Rotational levels of ⁷Li¹²C up to J = 60

For the ⁴Σ⁻ state of ⁷Li¹²C, with electron spin ignored, let ρ = r/(1.888 Å) > 0 be the scaled bond length and z = 1 − 1/ρ. At rotational quantum number J, in cm⁻¹,

H_J = 1.068(−d²/dρ² + J(J + 1)/ρ²) + V, V = 114700z² − 55000z³ − 78000z⁴ − 18000z⁵ + 390000z⁶.

The constant B = 1.068 belongs to the reduced mass 4.4274 u. V was fitted to CCSD(T)/def2-TZVPP energies from 1.53 to 2.57 Å (rms error 3 cm⁻¹ about its unrounded minimum) and made to keep a single well outside that range; the rounded numbers define H_J.

Bound the lowest eigenvalue E(J) for J ≤ 60, and the rotational constant B₀ = 1.068⟨1/ρ²⟩ of the J = 0 state. All claims are about this model, not about experiment.

Bounds, including the coefficients of linear ones, the range of B₀'s percentage change and any figure marked "at least", are rounded outwards (lower ones down, upper ones up). Gaps and percentages come from the printed numbers.

By Sturm's theorem V ≥ 88480z² for all z < 1. The right side is Kratzer's potential, 88480/ρ² − 176960/ρ + 88480. Its 1/ρ² term joins the centrifugal one, leaving a Coulomb problem at any J. With g = 88480/1.068 = 82846.4419 and n = ½ + √(g + (J + ½)²),

E(J) ≥ 88480·(1 − g/n²).

At J = 0, n = 288.331013 and E ≥ 306.8; at J = 60, n = 294.620200 and E ≥ 4031.1. The curve 87000(z + 0.003)² − 4, also under V and with its own g = 81460.6742, gives a lower bound β on the next level when n is raised by 1.

Trial functions ρ^p exp(−bρ) have rational moments. For J = 0 take p = 327.36 and b = 326, so that (654.72 − k)⟨zᵏ⁺¹⟩ = (2.72 − 2k)⟨zᵏ⟩ + k⟨zᵏ⁻¹⟩ and ⟨z⟩ = 0.00415, ⟨z²⟩ = 0.00153428, ⟨z³⟩ = 9.72×10⁻⁶, ⟨z⁴⟩ = 7.01×10⁻⁶, ⟨z⁵⟩ = 2.84×10⁻⁹ and ⟨z⁶⟩ = 5.39×10⁻⁸. The kinetic energy is 1.068·326²/653.72 = 173.626 and ⟨V⟩ = 175.982 − 0.535 − 0.547 − 5×10⁻⁵ + 0.021. The sum ε, rounded up below, is an upper bound, and with the variance σ² Temple's lower bound is ε − σ²/(β − ε).

J | Kratzer's bound | p | b | ε | σ² | β | Temple's bound
0 | 306.8 | 327.36 | 326 | 348.55 | 63.9 | 909 | 348.43
15 | 561.1 | 327.1 | 325 | 602.57 | 64.9 | 1162.1 | 602.44
30 | 1283.9 | 326.2 | 322 | 1326.51 | 68.4 | 1881.5 | 1326.38
45 | 2452.5 | 325.6 | 318 | 2502.18 | 70.1 | 3044.3 | 2502.04
60 | 4031.1 | 324.3 | 312 | 4100.11 | 74.0 | 4614.1 | 4099.96

At J = 60 the gap between the bounds, relative to the rotational energy 3752, is 1.8% with Kratzer's curve (200 ms) and 0.0040% with Temple's (60 ms, given β). Mixing in the powers ρ^(p−2) to ρ^(p+2) gives [4100.065935, 4100.065979], or 1.2×10⁻⁶% (4 ms, given β, p and b), and with ρ^(p−4) to ρ^(p+4) the gap is 2.7×10⁻⁸% (5 ms). Those nine functions give 348.516540 ≤ E(0) ≤ 348.516541, 602.529316 ≤ E(15) ≤ 602.529317, 1326.475089 ≤ E(30) ≤ 1326.475090, 2502.143535 ≤ E(45) ≤ 2502.143536 and 4100.065972 ≤ E(60) ≤ 4100.065973.

H_J is linear in λ = J(J + 1), so E is a minimum of linear functions and concave in λ. It lies above the chord from λ = 0 to 3660, and below the line given by the J = 0 trial function, whose ⟨1/ρ²⟩ is 652²/(654.72·653.72). For all 61 values of J at once,

348.516 + 1.02501λ ≤ E(J) ≤ 348.55 + 1.06077λ.

At J = 30 (λ = 930) this reads 1301.7753 ≤ E ≤ 1335.0661. The chord loses 25 there, against 43 for Kratzer's curve.

B₀ is the slope at λ = 0, so it lies between the slopes of the chords on either side. The operator is just as well defined for the unphysical λ = ±¼. Thirteen functions give E ≥ 348.25134779 at λ = −¼, E ≤ 348.51654059 at 0 and E ≥ 348.78173212 at ¼, so 1.0607661 ≤ B₀ ≤ 1.0607712. Zero-point motion thus changes the rotational constant of ⁷Li¹²C by −0.6774% to −0.6768%. Dunham's first-order estimate, with ω = 2√(1.068·114700) and a₁ = −55000/114700 − 2, is B + 3B²(1 + a₁)/ω = 1.06076756, not excluded.

Concavity also makes the rigid rotor E(0) + B₀λ an upper bound. Its certified excess, beside the usual centrifugal estimate (1.068²/114700)λ², is:

J | excess | estimate
15 | [0.5710, 0.5724] | 0.572798
30 | [8.5539, 8.5587] | 8.6009
45 | [42.158, 42.170] | 42.611
60 | [130.854, 130.874] | 133.21

At J = 60 the estimate is too high by at least 2.3.

Gaps and ratios use the printed bounds unless stated. Intermediate decimals and uncertified values are each rounded from full precision.